Nine impenetrable particles of unequal masses

Point particles of masses 1, 1, 1, 1, 1, 3, 3, 1 and 3 keep that order in a hard box of length 1. H = −Σ(1/mᵢ)∂ᵢ², and ψ vanishes at every contact, so this is a billiard in a 9-simplex. Bound its ground energy E, in units of π².

Bounds are rounded outwards (lower ones down, upper ones up). Percentages come from the printed bounds.

Equal masses m are free fermions with E = 285/m, and adding mass lowers E, so 95 ≤ E ≤ 285.

Let s₀, …, s₉ be the gaps. Their product φ is positive, and its local energy Hφ/φ, whose minimum is a lower bound (Barta), is 2/(s₀s₁) + 2/(s₁s₂) + 2/(s₂s₃) + 2/(s₃s₄) + 2/(s₄s₅) + 2/(3s₅s₆) + 2/(3s₆s₇) + 2/(s₇s₈) + 2/(3s₈s₉). Apply AM–GM with the weights (8, 5, 6, 6, 7, 4, 4, 7, 5)/52. The resulting monomial is least at s = (8, 13, 11, 12, 13, 11, 8, 11, 12, 5)/104, so π²E ≥ 8×52³/(5¹⁰·6¹²·7¹⁴·8²⁴·11³³·12³²·13²⁶·15⁵)^(1/52), or E ≥ 126.8.

Dropping the kinetic energy of every (k + 1)-th particle turns it into a wall that may stand anywhere. A block between walls costs e/length², and by Hölder the blocks together cost at least (Σ∛e)³. Unequal blocks are triangles and tetrahedra, certified by finite elements. Their e and all cube roots are rounded down.

k | frozen particles | blocks' masses and e | cost
1 | 1, 3, 5, 7, 9 | (1) 1; (1) 1; (3) 1/3; (1) 1 | (1 + 1 + 0.693 + 1)³ ≥ 50.36
1 | 2, 4, 6, 8 | (1) 1; (1) 1; (1) 1; (3) 1/3; (3) 1/3 | (1 + 1 + 1 + 0.693 + 0.693)³ ≥ 84.37
2 | 1, 4, 7 | (1, 1) 5; (1, 3) 3.111; (1, 3) 3.111 | (1.709 + 1.459 + 1.459)³ ≥ 99.06
2 | 2, 5, 8 | (1) 1; (1, 1) 5; (3, 3) 5/3; (3) 1/3 | (1 + 1.709 + 1.185 + 0.693)³ ≥ 96.51
2 | 3, 6, 9 | (1, 1) 5; (1, 1) 5; (3, 1) 3.111 | (1.709 + 1.709 + 1.459)³ ≥ 116.0
3 | 1, 5, 9 | (1, 1, 1) 14; (3, 3, 1) 7.330 | (2.410 + 1.942)³ ≥ 82.42
3 | 2, 6 | (1) 1; (1, 1, 1) 14; (3, 1, 3) 7.028 | (1 + 2.410 + 1.915)³ ≥ 150.9
3 | 3, 7 | (1, 1) 5; (1, 1, 3) 10.12; (1, 3) 3.111 | (1.709 + 2.163 + 1.459)³ ≥ 151.5
3 | 4, 8 | (1, 1, 1) 14; (1, 3, 3) 7.330; (3) 1/3 | (2.410 + 1.942 + 0.693)³ ≥ 128.4

Each particle moves in k of its k + 1 rows, so E ≥ 50.36 + 84.37 ≥ 134.7, E ≥ (99.06 + 96.51 + 116.0)/2 ≥ 155.7 and E ≥ (82.42 + 150.9 + 151.5 + 128.4)/3 ≥ 171.0. From above, try Πsᵃ, with a power a for each gap.

gap | adjacent Σ1/m | a | Σ(1/m)/(2a − 1) | mean s
s₀ | 1 | 5/4 | 2/3 | 3.5/40 = 0.088
s₁ | 1 + 1 = 2 | 7/4 | 4/5 | 4.5/40 = 0.113
s₂ | 1 + 1 = 2 | 7/4 | 4/5 | 4.5/40 = 0.113
s₃ | 1 + 1 = 2 | 7/4 | 4/5 | 4.5/40 = 0.113
s₄ | 1 + 1 = 2 | 7/4 | 4/5 | 4.5/40 = 0.113
s₅ | 1 + 1/3 = 4/3 | 3/2 | 2/3 | 4/40 = 0.100
s₆ | 1/3 + 1/3 = 2/3 | 5/4 | 4/9 | 3.5/40 = 0.088
s₇ | 1/3 + 1 = 4/3 | 3/2 | 2/3 | 4/40 = 0.100
s₈ | 1 + 1/3 = 4/3 | 3/2 | 2/3 | 4/40 = 0.100
s₉ | 1/3 | 1 | 1/3 | 3/40 = 0.075

With Σ(2a + 1) = 40 and the fourth column's sum, Dirichlet's integral gives π²E ≤ 39×38×(299/45)/4. A polynomial factor improves on it:

degree | terms | E ≤ | excess over 171.0 | time
0 | 1 | 249.5 | 46% | 5 ms
1 | 10 | 247.0 | 44% | 5 ms
2 | 55 | 229.4 | 34% | 9 ms
3 | 220 | 224.2 | 31% | 60 ms

So 171.0 ≤ E ≤ 224.2, where the lower bound is that of k = 3. The last trial state has the mean gaps (0.090, 0.116, 0.117, 0.117, 0.116, 0.101, 0.080, 0.099, 0.099, 0.065).